Completing the square for a quartic single well

(a) A particle on the line has H = −d²/dx² + V with V = x⁴/2 + 2x (ħ²/2m = 1). E₀ is its lowest energy. Bound E₀ from below by factorizing H, and from above by a trial state.
(b) As in (a), with V = 2x⁴ + 2x.

Bounds are rounded outwards (lower ones down, upper ones up). Gaps, and the percentages by which bounds miss, come from the rounded numbers as printed.

(a) For real W(x), integrating ‖ψ′ + Wψ‖² by parts gives H = A†A + U, with A = d/dx + W and U = V + W′ − W². As A†A ≥ 0, E₀ ≥ inf U, and a number lies under U if the difference can be written with no negative term.

With W = ax², U = (1/2 − a²)x⁴ + (2a + 2)x, and inf U is largest near a = −0.618. For W = −x²/2,
  W′ = −x and W² = x⁴/4
  U = x⁴/4 + x
  U + 3/4 = x⁴/4 + x + 3/4 = (x + 1)²[(1/4)(x − 1)² + 1/2] ≥ 0
so E₀ ≥ −3/4 = −0.75.

With W = bx² + a, U = (1/2 − b²)x⁴ − 2abx² + (2b + 2)x − a², and inf U is largest near a = 0.312 and b = −0.707. For W = 1/3 − 2x²/3,
  W′ = −4x/3 and W² = 4x⁴/9 − 4x²/9 + 1/9
  U = x⁴/18 + 4x²/9 + 2x/3 − 1/9
  U + 3/8 = x⁴/18 + 4x²/9 + 2x/3 + 19/72 = (8/19)(x + 19/24)² + x⁴/18 + 4x²/171 ≥ 0
so E₀ ≥ −3/8 = −0.375.

With W = kx² + bx + a, U = (1/2 − k²)x⁴ − 2bkx³ − (2ak + b²)x² + (−2ab + 2k + 2)x + b − a², and inf U is largest near a = 0.794, b = 0.630 and k = −0.500. For W = −12x²/25 + 16x/25 + 4/5,
  W′ = 16/25 − 24x/25 and W² = 144x⁴/625 − 384x³/625 − 224x²/625 + 128x/125 + 16/25
  U = 337x⁴/1250 + 384x³/625 + 224x²/625 + 2x/125
  U + 1/125 = (337/1250)x²(x + 384/337)² + (1/125)(x + 1)² + 3x²/8425 ≥ 0
so E₀ ≥ −1/125 = −0.008.

Upper bound. The mean energy of any trial state is at least E₀. Take ψ = φ = e^(−3(x + 2/3)²/4), so that ψ′/φ = −3x/2 − 1. Averaging over the normalized φ², x is Gaussian with mean −2/3 and variance 1/3, so ⟨x⟩ = −2/3, ⟨x²⟩ = 7/9 and ⟨x⁴⟩ = 115/81. Then
  kinetic = ⟨9x²/4 + 3x + 1⟩ = 7/4 − 2 + 1 = 3/4
  potential = ⟨x⁴/2 + 2x⟩ = 115/162 − 4/3 = −101/162
and E₀ ≤ 3/4 − 101/162 = 41/324 < 0.127.

A more flexible state does better. Take ψ = (1 + x/3)φ with φ = e^(−5(x + 1)²/8), so that ψ′/φ = −5x²/12 − 5x/3 − 11/12. Averaging over the normalized φ², x is Gaussian with mean −1 and variance 2/5, so ⟨x⟩ = −1, ⟨x²⟩ = 7/5, ⟨x³⟩ = −11/5, ⟨x⁴⟩ = 97/25, ⟨x⁵⟩ = −37/5 and ⟨x⁶⟩ = 379/25. Then
  norm = ⟨x²/9 + 2x/3 + 1⟩ = 7/45 − 2/3 + 1 = 22/45
  kinetic = ⟨25x⁴/144 + 25x³/18 + 85x²/24 + 55x/18 + 121/144⟩ = 97/144 − 55/18 + 119/24 − 55/18 + 121/144 = 13/36
  potential = ⟨x⁶/18 + x⁵/3 + x⁴/2 + 2x³/9 + 4x²/3 + 2x⟩ = 379/450 − 37/15 + 97/50 − 22/45 + 28/15 − 2 = −23/75
and E₀ ≤ (13/36 − 23/75)/(22/45) = 49/440 < 0.112.

So −0.008 ≤ E₀ ≤ 0.112, a gap of 7.5% of the zero-point energy (1.59). Numerically (uncertified) E₀ ≈ 0.0859. On the same scale the lower bounds −0.750, −0.375 and −0.008 miss it by 53%, 29% and 5.9%, and the upper bounds 0.127 and 0.112 by 2.6% and 1.6%. In the numerical state, and for the last W, ⟨A†A⟩ makes up 26% of E₀ + 1/125 and ⟨U + 1/125⟩ the other 74%.

(b) With W = ax², U = (2 − a²)x⁴ + (2a + 2)x, and inf U is largest near a = −1.00. For W = −x²,
  W′ = −2x and W² = x⁴
  U = x⁴
  U = x⁴ ≥ 0
so E₀ ≥ 0.

With W = bx + a, U = 2x⁴ − b²x² + (2 − 2ab)x + b − a², and inf U is largest near a = 0.676 and b = 1.48. For W = 4x/3 + 2/3,
  W′ = 4/3 and W² = 16x²/9 + 16x/9 + 4/9
  U = 2x⁴ − 16x²/9 + 2x/9 + 8/9
  U − 1/3 = 2x⁴ − 16x²/9 + 2x/9 + 5/9 = 2(x² − 1/2)² + (2/9)(x + 1/2)² ≥ 0
so E₀ ≥ 1/3 > 0.333.

With W = kx² + bx + a, U = (2 − k²)x⁴ − 2bkx³ − (2ak + b²)x² + (−2ab + 2k + 2)x + b − a², and inf U is largest near a = 0.512, b = 1.13 and k = −0.636. For W = −2x²/3 + 7x/6 + 1/2,
  W′ = 7/6 − 4x/3 and W² = 4x⁴/9 − 14x³/9 + 25x²/36 + 7x/6 + 1/4
  U = 14x⁴/9 + 14x³/9 − 25x²/36 − x/2 + 11/12
  U − 2/3 = 14x⁴/9 + 14x³/9 − 25x²/36 − x/2 + 1/4 = (14/9)(x² + x/2 − 3/8)² + (1/12)(x + 1/2)² + 1/96 ≥ 0
so E₀ ≥ 2/3 > 0.666.

Upper bound. Take ψ = φ = e^(−(x + 1/4)²), so that ψ′/φ = −2x − 1/2. Averaging over the normalized φ², x is Gaussian with mean −1/4 and variance 1/4, so ⟨x⟩ = −1/4, ⟨x²⟩ = 5/16 and ⟨x⁴⟩ = 73/256. Then
  kinetic = ⟨4x² + 2x + 1/4⟩ = 5/4 − 1/2 + 1/4 = 1
  potential = ⟨2x⁴ + 2x⟩ = 73/128 − 1/2 = 9/128
and E₀ ≤ 1 + 9/128 = 137/128 < 1.071.

So 0.666 ≤ E₀ ≤ 1.071, a gap of 21% of the zero-point energy (1.96). Numerically (uncertified) E₀ ≈ 1.0136. On the same scale the lower bounds 0.000, 0.333 and 0.666 miss it by 52%, 35% and 18%, and the upper by 2.9%. In the numerical state, and for the last W, ⟨A†A⟩ makes up 21% of E₀ − 2/3 and ⟨U − 2/3⟩ the other 79%.